The occupation of π₇ in 1-phenylpyrrole from density matrices under an energy cap

1-Phenylpyrrole, C₁₀H₉N, has the SMILES c1ccc(-n2cccc2)cc1, whose order numbers its heavy atoms. It is held planar, with these (y, z) in Å and their images under y → −y: C1 (0, −3.19), C2 (−1.20, −2.48), C3 (−1.21, −1.09), C4 (0, −0.37), N5 (0, 1.05), C6 (1.12, 1.87), C7 (0.71, 3.18). Hydrogens lie on the outer bisectors, with C–H = 1.09 Å. Ĥ is the Coulomb Hamiltonian of 8 of its 12 valence π electrons (68 electrons in all are frozen) in 8 orbitals: π₃² π₄² π₅² π₆² of Hartree–Fock (RHF) in 6-31G, and the lowest 4 of the 5 virtual π combinations closest to the STO-3G space. Its rounded integrals define a finite-basis problem, not the continuum one. Energies are in mEh, with totals counted from E(RHF) = −438.184 Eh. The Fock levels are π₃ −388 (21% each on C7 and C8), π₄ −347 (26% each on C10 and C3), π₅ −301 (36% each on C6 and C9), π₆ −297, π₇ 198 (25% on C4), π₈ 226 (26% each on C11 and C2), π₉ 299 (20% each on C6 and C9) and π₁₀ 363 (36% each on C7 and C8). Percentages are uncertified weights of orbitals on atoms and, below, of vectors in excitations i → a of the RHF determinant (only the largest are listed).

ψ is the lowest of 900 ¹A₁ states (in C₂v), and A is the occupation of π₇, the number of electrons in that orbital. Operators are projected on these states. Enclose ⟨A⟩ in ψ by semidefinite programs over the 580 elements of the one- and two-electron density matrices, given the electron number N, the spin S and an upper bound U on the energy. Bounds are rounded outwards. Widths are taken from the printed bounds; other table entries, intermediate steps and diagnostics use unrounded values.

The one-electron matrix of A has the rounded eigenvalues 0 (×7), 1. Filling the unrounded ones from either end with 4 pairs gives A₋ = 0 ≤ A ≤ A₊ = 2. Every state has ⟨O†O⟩ ≥ 0 for O ~ aa (D), a†a† (Q) and a†a (G), and ⟨O†O + OO†⟩ ≥ 0 for aaa (T1) and a†aa (T2). For O ~ a†a that keep its spin and spatial symmetry, the eigenstate ψ also obeys 12 Brillouin equations ⟨[Ĥ, O]⟩ = 0 (B) and, being the lowest, stability, ⟨[O†, [Ĥ, O]]⟩ ≥ 0 (St). So ⟨A⟩ lies between the extremes of A over all density matrices that pass these tests and have ⟨Ĥ⟩ ≤ U; no gap is needed. With U = −72.38, from full CI, verified dual solutions give these intervals, whose widths are in units of 0.0590, the distance from RHF's 0 to the uncertified true 0.0590:
conditions | largest block | seconds | energy ≥ | ⟨A⟩ | width
D and occupations ≤ 2 | 20 | 0.29 | −2019 | [A₋, A₊] | 34
DQ | 20 | 0.47 | −923 | [A₋, 1.95] | 33
DQG | 32 | 0.88 | −80.6 | [0.01, 0.17] | 2.7
DQG + B | 32 | 0.90 | −80.6 | [0.01, 0.17] | 2.7
DQG + T1 + T2 | 256 | 30 | −72.60 | [0.049, 0.071] | 0.37
DQG + T1 + T2 + B | 256 | 35 | −72.60 | [0.049, 0.071] | 0.37

B removes under 3% of the DQG width. It cannot raise the energy bound, since the relaxed set is closed under orbital rotations. T1 and T2 take the distance from that bound to U from 8.22 to 0.22, for which a square-root law predicts a width of 0.16×√(0.22/8.22) ≈ 0.026; it is 0.022. Keeping occupations between 0 and 2, DQG + B gives [0.00, 0.26] without D, [0.01, 0.20] without Q and [A₋, 1.89] without G.

On states of this N and S, with the squares O†O sorted by O's spin, the DQG certificates read, with rounded multipliers, A − 0.01 ⪰ 0.00197(U − Ĥ) + squares, whose mean in ψ includes 35% from triplet G, 32% from singlet G and 13% from singlet D; and 0.17 − A ⪰ 0.00711(U − Ĥ) + squares, whose mean in ψ includes 37% from singlet G, 25% from triplet G and 21% from singlet D. DQG's extreme one-electron density matrices (uncertified) differ most in:
element | of A | at the minimum | in ψ | at the maximum
π₇ | 1 | 0.019 | 0.059 | 0.162
π₆ | 0 | 1.970 | 1.953 | 1.893
π₅ | 0 | 1.960 | 1.943 | 1.898
π₃ | 0 | 1.971 | 1.963 | 1.934
The minimum has |⟨[Ĥ, O]⟩| = 5.5 for the rotation of π₇ into π₉, and a violated doublet T2 condition, led by a†(π₄) a(π₄) a(π₈). The maximum has |⟨[Ĥ, O]⟩| = 9.3 for the rotation of π₃ into π₇, and a violated doublet T2 condition, led by a†(π₁₀) a(π₉) a(π₅).

Looser caps give these intervals, beside the extremes over genuine states under the same cap:
cap U | all ¹A₁ states (uncertified) | DQG | DQG + B | DQG + B + St
none | – | [A₋, A₊] | [A₋, A₊] | [A₋, A₊]
0 (RHF) | [0.00, 0.43] | [A₋, 0.52] | [A₋, 0.52] | [A₋, 0.52]
−67.7 (CISD) | [0.022, 0.118] | [0.01, 0.20] | [0.01, 0.20] | [0.01, 0.20]
−72.38 (full CI) | [0.0575, 0.0606] | [0.01, 0.17] | [0.01, 0.17] | [0.01, 0.17]